Two-sided bounds on the four lowest ³P° levels of Al¹¹⁺

Two electrons move in continuous space around a fixed nucleus of charge 13. In atomic units,
H = p₁²/2 + p₂²/2 − 13/r₁ − 13/r₂ + 1/r₁₂.
The ³P° sector has L = 1, odd parity and antisymmetry in the positions of 1 and 2. Its continuum starts at E∞ = −84.5, the 1s energy of Al¹²⁺. Enclose its lowest levels E₁ ≤ E₂ ≤ E₃ ≤ E₄, relative to the binding energies Bₖ = E∞ − Eₖ.

Bounds and the final ranges are rounded outwards (lower ends down, upper ends up). Gaps, shortfalls and percentages in the text come from the printed numbers, unless stated otherwise.

Dropping the repulsion. Removing the positive term 1/r₁₂ lowers every level and leaves the hydrogenic energies −84.5/n₁² − 84.5/n₂², of which those with both particles above 1s lie in the continuum. So E₁ ≥ −105.625 (1s2p), E₂ ≥ −93.889 (1s3p), E₃ ≥ −89.782 (1s4p), E₄ ≥ −87.880 (1s5p) and E₅ ≥ −86.848 (1s6p). These products are antisymmetrized. The radial functions begin 1s ∝ exp(−13r), 2p ∝ r exp(−6.5r), 3p ∝ r(1 − (13/6)r) exp(−(13/3)r), 4p ∝ r(1 − 3.25r + 2.11r²) exp(−3.25r) and 5p ∝ r(1 − 3.9r + 4.056r² − 1.17r³) exp(−2.6r).

Bazley's projection. Part of the repulsion can be put back: summed over the lowest j of these states, Cauchy–Schwarz gives 1/r₁₂ ≥ Σ |m⟩(D⁻¹)ₘₙ⟨n| with Dₘₙ = ⟨m|r₁₂|n⟩. For 1s2p, 1s3p, 1s4p and 1s5p,
D ≈ [0.414, −0.127, −0.0516, −0.0307; −0.127, 0.972, −0.286, −0.116; −0.0516, −0.286, 1.77, −0.488; −0.0307, −0.116, −0.488, 2.81],
D⁻¹ ≈ [2.56, 0.389, 0.157, 0.0713; 0.389, 1.16, 0.223, 0.0907; 0.157, 0.223, 0.639, 0.122; 0.0713, 0.0907, 0.122, 0.382],
whose diagonal keeps 87%, 85%, 82% and 76% of their mean repulsions 2.93, 1.36, 0.776 and 0.501. Adding such a matrix, unrounded, to the j energies and diagonalizing gives the bounds below, for some of the j tried. States left out keep their energies, and are named in brackets where they set a bound.
j | up to | E₁ ≥ | E₂ ≥ | E₃ ≥ | E₄ ≥ | E₅ ≥
1 | 1s2p | −103.210 | −93.889 (1s3p) | −89.782 (1s4p) | −87.880 (1s5p) | −86.848 (1s6p)
2 | 1s3p | −103.119 | −92.807 | −89.782 (1s4p) | −87.880 (1s5p) | −86.848 (1s6p)
4 | 1s5p | −103.082 | −92.735 | −89.138 | −87.487 | −86.848 (1s6p)
5 | 1s6p | −103.076 | −92.727 | −89.127 | −87.466 | −86.573
6 | 1s7p | −103.073 | −92.722 | −89.121 | −87.459 | −86.558
17 | 1s18p | −103.064 | −92.711 | −89.110 | −87.447 | −86.544

Temple and Lehmann. Take the bound on E₅ as ρ = −86.544. No level lies between E₄ and ρ, so (H − E₄)(H + 86.544) ≥ 0. Any ψ with ⟨H⟩ < −86.544 and variance σ² then gives E₄ ≥ ⟨H⟩ − σ²/(−86.544 − ⟨H⟩). Temple's bound uses the fourth Rayleigh–Ritz function, and Lehmann's the function that maximizes the right-hand side, among
ψ = [w₂P(Ω) + w₁P(Ω − 2)] exp(−13r₁ − 2.4r₂) + w₂P(Ω − 2) exp(−15r₁ − 15r₂) − (1 ↔ 2),
where wⱼ = xⱼ + iyⱼ, and each P(n) is any polynomial of degree n in r₁, r₂, r₁₂ (absent for n < 0). For φ = w₂ exp(−13r₁ − 2.4r₂), with θᵢ the angle at particle i,
Hφ/φ ≈ −87.38 − 8.2/r₂ + 1/r₁₂,
[H, r₁₂]φ/φ ≈ −3/r₁₂ + 13 cos θ₁ + 2.4 cos θ₂ + w₁/(w₂r₁₂),
so a factor 1 + 0.5r₁₂ cancels φ's pole at r₁₂ = 0. In ψ the exchange term adds a node there, which changes that factor to 1 + 0.25r₁₂. The table gives the Ritz upper bound, that function's variance, the two lower bounds, and the gap from Lehmann to Ritz.
Ω | terms | Ritz | σ² | Temple | Lehmann | gap/B₄ | seconds
1 | 4 | 17.7 | 25600 | – | – | – | 0.01
2 | 12 | −49.1 | 6470 | – | – | – | 0.02
3 | 28 | −87.3956 | 0.0353 | −87.438 | −87.416 | 0.0070 | 0.03
4 | 55 | −87.39588 | 0.00535 | −87.4022 | −87.3997 | 0.0013 | 0.08
5 | 96 | −87.395897 | 6.10e-4 | −87.39662 | −87.39627 | 1.3e-4 | 0.3
6 | 154 | −87.3958989 | 5.41e-5 | −87.395963 | −87.395932 | 1.1e-5 | 0.7
7 | 232 | −87.39589906 | 5.78e-6 | −87.3959059 | −87.3959027 | 1.3e-6 | 2
Up to Ω = 2 the Ritz value exceeds −86.544, so no lower bound is given. Interval arithmetic certifies −87.3959027 ≤ E₄ ≤ −87.39589906, and the upper bound gives the scale B₄ ≈ 2.896.

A certificate of 11 terms:
ψ = (1 − 3.65r₂ + 3.54r₂² − 0.952r₂³ + 0.000137r₂r₁₂²) w₂ exp(−13r₁ − 2.4r₂) + (−0.00164 + 0.00226r₂ − 0.00574r₁) w₁ exp(−13r₁ − 2.4r₂) + (0.027 + 0.166r₁ + 0.435r₁₂) w₂ exp(−15r₁ − 15r₂) − (1 ↔ 2)
has ⟨H⟩ ≈ −87.3956 and σ² ≈ 0.0182. Subtracting 0.0182/0.8516 gives E₄ ≥ −87.417, which is 0.0073 B₄ short of the upper bound. Refitting without each term in turn, with unrounded coefficients, multiplies the shortfall by 60, 65, 70, 76, 1.0, 1.0, 1.0, 1.1, 1.1, 1.2, 2.2.

Uncertified moments of three trial functions for E₄, where a cusp is the mean logarithmic slope of ψ at contact:
function | Ritz, Ω = 3 | Lehmann, Ω = 3 | Ritz, Ω = 7
⟨r₁⟩ = ⟨r₂⟩ | 1.580 | 1.585 | 1.570
⟨r₁₂⟩ | 3.048 | 3.057 | 3.028
⟨1/r₁₂⟩ | 0.4614 | 0.4556 | 0.4668
cusp in r₁ (Kato's value: −13) | −13.00 | −13.00 | −13.00

Level 3. The lower bound on E₄, rounded down, now serves as ρ = −87.4, with
ψ = [w₂P(Ω) + w₁P(Ω − 2)] exp(−13r₁ − 3r₂) + w₂P(Ω − 2) exp(−15r₁ − 15r₂) − (1 ↔ 2). Its first term has Hφ/φ ≈ −89 − 7/r₂ + 1/r₁₂.
Ω | terms | Ritz | σ² | Temple | Lehmann | gap/B₃ | seconds
1 | 4 | −11.1 | 2900 | – | – | – | 0.01
2 | 12 | −89.030 | 0.126 | −89.108 | −89.089 | 0.013 | 0.02
3 | 28 | −89.031 | 0.0380 | −89.055 | −89.047 | 0.0035 | 0.04
4 | 55 | −89.0312 | 0.00593 | −89.0349 | −89.0337 | 5.5e-4 | 0.1
5 | 96 | −89.03126 | 6.11e-4 | −89.03164 | −89.03148 | 4.9e-5 | 0.3
6 | 154 | −89.031265 | 5.09e-5 | −89.031297 | −89.031285 | 4.4e-6 | 0.7
7 | 232 | −89.03126539 | 6.75e-6 | −89.0312696 | −89.0312679 | 5.5e-7 | 3
Up to Ω = 1 the Ritz value exceeds −87.4, so no lower bound is given. So −89.0312679 ≤ E₃ ≤ −89.03126539, and the upper bound gives the scale B₃ ≈ 4.531.

A certificate of 10 terms:
ψ = (1 − 3.05r₂ + 0.0178r₁₂ + 1.85r₂² − 0.0201r₁₂² + 0.00911r₂r₁₂²) w₂ exp(−13r₁ − 3r₂) + (−0.0114r₁) w₁ exp(−13r₁ − 3r₂) + (0.0352 + 0.191r₁ + 0.403r₁₂) w₂ exp(−15r₁ − 15r₂) − (1 ↔ 2)
has ⟨H⟩ ≈ −89.0314 and σ² ≈ 0.0360. Subtracting 0.0360/1.6314 gives E₃ ≥ −89.054, which is 0.0050 B₃ short of the upper bound. Refitted without each term in turn, the shortfall grows by factors of 140, 160, 1.2, 180, 1.2, 1.2, 1.1, 1.2, 1.3, 2.0.

What mattered for E₃. With the space at Ω = 5 restricted in one way at a time, the unrounded bounds lie this far from the unrounded Ritz value at Ω = 7, in units of B₃:
restriction | terms | Ritz above | Lehmann below
full space | 96 | 2.1e-7 | 4.7e-5
without exp(−15r₁ − 15r₂) | 76 | 1.1e-5 | 0.0016
no r₁₂ in P | 41 | 4.4e-5 | 0.0031
even powers of r₁₂ in P | 60 | 8.7e-6 | 0.0021
P linear in r₁₂ | 68 | 8.8e-7 | 2.9e-4
P quadratic in r₁₂ | 84 | 2.5e-7 | 6.6e-5
only the factor w₂ | 76 | 2.6e-7 | 5.7e-5
exact cusps for each factor and exponential | 73 | 4.6e-5 | 0.0021

Level 2. The lower bound on E₃, rounded down, now serves as ρ = −89.04, with
ψ = [w₂P(Ω) + w₁P(Ω − 2)] exp(−13r₁ − 5.2r₂) + w₂P(Ω − 2) exp(−15r₁ − 15r₂) − (1 ↔ 2). Its first term has Hφ/φ ≈ −98.02 − 2.6/r₂ + 1/r₁₂.
Ω | terms | Ritz | σ² | Temple | Lehmann | gap/B₂ | seconds
1 | 4 | −91.3 | 24.5 | −103 | −102 | 1.3 | 0.01
2 | 12 | −92.49 | 4.33 | −93.8 | −92.70 | 0.026 | 0.02
3 | 28 | −92.5723 | 0.312 | −92.661 | −92.5794 | 8.8e-4 | 0.04
4 | 55 | −92.57512 | 0.0125 | −92.5787 | −92.57564 | 6.4e-5 | 0.1
5 | 96 | −92.575198 | 5.19e-4 | −92.57535 | −92.575247 | 6.1e-6 | 0.3
6 | 154 | −92.5752001 | 3.40e-5 | −92.5752098 | −92.5752063 | 7.7e-7 | 0.9
7 | 232 | −92.57520014 | 6.71e-6 | −92.5752021 | −92.5752014 | 1.6e-7 | 2
At Ω = 2, by the unrounded values, Lehmann gives up about 0.058 in ⟨H⟩ to cut σ² from 4.33 to 0.849. So −92.5752014 ≤ E₂ ≤ −92.57520014, and the upper bound gives the scale B₂ ≈ 8.075.

A certificate of 9 terms:
ψ = (1 − 1.4r₂ − 0.44r₁r₂ + 0.45r₁r₁₂ − 2.6r₂³ + 0.74r₁r₂² − 0.74r₁r₂r₁₂) w₂ exp(−13r₁ − 5.2r₂) + (−0.061 + 0.3r₁₂) w₂ exp(−15r₁ − 15r₂) − (1 ↔ 2)
has ⟨H⟩ ≈ −92.5661 and σ² ≈ 0.0958. Subtracting 0.0958/3.5261 gives E₂ ≥ −92.594, which is 0.0023 B₂ short of the upper bound. Refitted without each term in turn, the shortfall grows by factors of 120, 33, 1.9, 2.0, 310, 1.6, 1.7, 1.8, 2.0.

Where the slack in E₂ is. By quadrature, each range of the larger distance holds these shares of the Ritz function's probability and variance:
max(r₁, r₂) | probability at Ω = 5 | σ² at Ω = 2 | σ² at Ω = 5
below 0.04 | < 0.1% | 4.8% | 10.8%
0.04 to 0.2 | 2.8% | 64.8% | 51.1%
0.2 to 1 | 42.8% | 25.4% | 30.3%
1 to 3 | 54.4% | 5.0% | 7.4%
above 3 | < 0.1% | < 0.1% | 0.4%

Level 1. The lower bound on E₂, rounded down, now serves as ρ = −92.6, with
ψ = [w₂P(Ω) + w₁P(Ω − 2)] exp(−13r₁ − 7.8r₂) + w₂P(Ω − 2) exp(−15r₁ − 15r₂) − (1 ↔ 2). Its first term has Hφ/φ ≈ −114.92 + 2.6/r₂ + 1/r₁₂.
Ω | terms | Ritz | σ² | Temple | Lehmann | gap/B₁ | seconds
0 | 1 | −101.4 | 49.9 | −107.1 | −107.1 | 0.31 | 0.01
1 | 4 | −102.679 | 5.39 | −103.22 | −102.88 | 0.011 | 0.01
2 | 12 | −102.7633 | 0.264 | −102.790 | −102.7677 | 2.4e-4 | 0.02
3 | 28 | −102.76484 | 0.0123 | −102.7661 | −102.76537 | 2.9e-5 | 0.05
4 | 55 | −102.764875 | 0.00138 | −102.76502 | −102.76498 | 5.8e-6 | 0.1
5 | 96 | −102.764877 | 2.35e-4 | −102.764901 | −102.764895 | 9.9e-7 | 0.4
6 | 154 | −102.7648773 | 4.29e-5 | −102.7648816 | −102.7648804 | 1.7e-7 | 0.8
At Ω = 2, by the unrounded values, Lehmann gives up about 0.0060 in ⟨H⟩ to cut σ² from 0.264 to 0.104. So −102.7648804 ≤ E₁ ≤ −102.7648773, and the upper bound gives the scale B₁ ≈ 18.26.

A certificate of 8 terms:
ψ = (1 + 1.4r₂ + 0.19r₁₂ + 1.5r₂² − 0.43r₁r₂ + 0.43r₁r₁₂ − 0.16r₁₂² + 1.2r₂³) w₂ exp(−13r₁ − 7.8r₂) − (1 ↔ 2)
has ⟨H⟩ ≈ −102.76369 and σ² ≈ 0.0439. Subtracting 0.0439/10.16369 gives E₁ ≥ −102.7681, which is 1.8e-4 B₁ short of the upper bound. Refitted without each term in turn, the shortfall grows by factors of 750, 70, 10, 4.4, 2.9, 3.1, 3.5, 1.7.

Lehmann's bound on E₁ at Ω = 5, with other proved values of ρ, each rounded down, and its shortfall from the upper bound −102.7648773:
level that ρ bounds, and how | ρ | E₁ ≥ | shortfall/B₁
E₂, no repulsion | −93.89 | −102.764898 | 1.1e-6
E₂, Bazley, j = 17 | −92.8 | −102.764895 | 9.7e-7
E₂, as above | −92.6 | −102.764895 | 9.7e-7
Lehmann's method can also skip a level. Bazley gives E₃ ≥ −89.2, and if (H − E)(H + 89.2) is negative on a two-dimensional space, then two levels lie in between, so E₁ > E. At Ω = 5 that gives E₁ ≥ −102.764891, and cuts the shortfall from 9.7e-7 to 7.5e-7 B₁.

Larger spaces. Extra terms can go into a higher degree, or into tighter exponentials. With each ρ unchanged:
level | added to ψ | Ω | terms | Ritz | Lehmann | gap/Bₖ | seconds
E₁ | none | 9 | 460 | −102.764877369 | −102.764877442 | 4.0e-9 | 10
E₁ | w₂P(Ω − 3) exp(−45r₁ − 45r₂) | 9 | 544 | −102.7648773698 | −102.7648773744 | 2.5e-10 | 20
E₁ | w₂P(Ω − 3) exp(−45r₁ − 45r₂) + w₂P(Ω − 4) exp(−140r₁ − 140r₂) | 10 | 820 | −102.76487736986 | −102.76487737041 | 3.0e-11 | 60
E₂ | none | 9 | 460 | −92.57520014 | −92.57520029 | 1.9e-8 | 20
E₂ | w₂P(Ω − 3) exp(−45r₁ − 45r₂) | 9 | 544 | −92.5752001481 | −92.5752001568 | 1.1e-9 | 30
E₂ | w₂P(Ω − 3) exp(−45r₁ − 45r₂) + w₂P(Ω − 4) exp(−140r₁ − 140r₂) | 10 | 820 | −92.5752001481 | −92.5752001493 | 1.5e-10 | 100
E₃ | none | 9 | 460 | −89.03126539 | −89.03126564 | 5.5e-8 | 10
E₃ | w₂P(Ω − 3) exp(−45r₁ − 45r₂) | 9 | 544 | −89.031265399 | −89.031265417 | 4.0e-9 | 20
E₃ | w₂P(Ω − 3) exp(−45r₁ − 45r₂) + w₂P(Ω − 4) exp(−140r₁ − 140r₂) | 10 | 820 | −89.0312653992 | −89.0312654015 | 5.1e-10 | 60
E₄ | none | 9 | 460 | −87.39589907 | −87.39589937 | 1.0e-7 | 20
E₄ | w₂P(Ω − 3) exp(−45r₁ − 45r₂) | 9 | 544 | −87.395899073 | −87.395899098 | 8.6e-9 | 20
E₄ | w₂P(Ω − 3) exp(−45r₁ − 45r₂) + w₂P(Ω − 4) exp(−140r₁ − 140r₂) | 10 | 820 | −87.3958990735 | −87.3958990768 | 1.1e-9 | 60
Each level's first gap divided by its second is 16 for E₁, 17 for E₂, 14 for E₃ and 12 for E₄. The best bounds are −102.76487737041 ≤ E₁ ≤ −102.76487736986, −92.5752001493 ≤ E₂ ≤ −92.5752001481, −89.0312654015 ≤ E₃ ≤ −89.0312653992 and −87.3958990768 ≤ E₄ ≤ −87.3958990735.

Bazley's slack. At j = 17, with an eigenvector of about 0.999 1s2p − 0.040 1s3p − 0.012 1s4p − 0.0062 1s5p + …, the bound E₁ ≥ −103.064 falls short of the best upper bound by 0.016 B₁. By the unrounded bounds, adding the single state 2s2p recovers 5.8% of the shortfall, 2s3p 0.49%, 2p3s 0.29%, 2p3d 1.2%, 3s3p 0.025% and 3p3d 0.16%. These gains needn't add, and these states together recover 8.8%.

What follows. Far out, the outer electron feels −12/r, so B = 72/ν² defines an effective quantum number ν. One unit of energy is about 27.211 eV, and the approximate values come from the lower ends. The last 3 columns show how far each lower bound falls short of the best upper one, divided by that level's scale.
k | Bₖ | ≈ Bₖ in eV | ν | no repulsion | Bazley | Lehmann
1 | 18.26487736986 to 18.26487737041 | 497 | 1.985 to 1.986 | 0.16 | 0.016 | 3.0e-11
2 | 8.0752001481 to 8.0752001493 | 220 | 2.985 to 2.986 | 0.16 | 0.017 | 1.5e-10
3 | 4.5312653992 to 4.5312654015 | 123 | 3.986 to 3.987 | 0.17 | 0.017 | 5.1e-10
4 | 2.8958990735 to 2.8958990768 | 78.8 | 4.986 to 4.987 | 0.17 | 0.018 | 1.1e-9
A separate calculation by the same method puts the ¹S ground state between −161.03200302607 and −161.03200302605, so in this nonrelativistic model E₁ lies 58.26712565564 to 58.26712565621 above it, or about 1586 eV.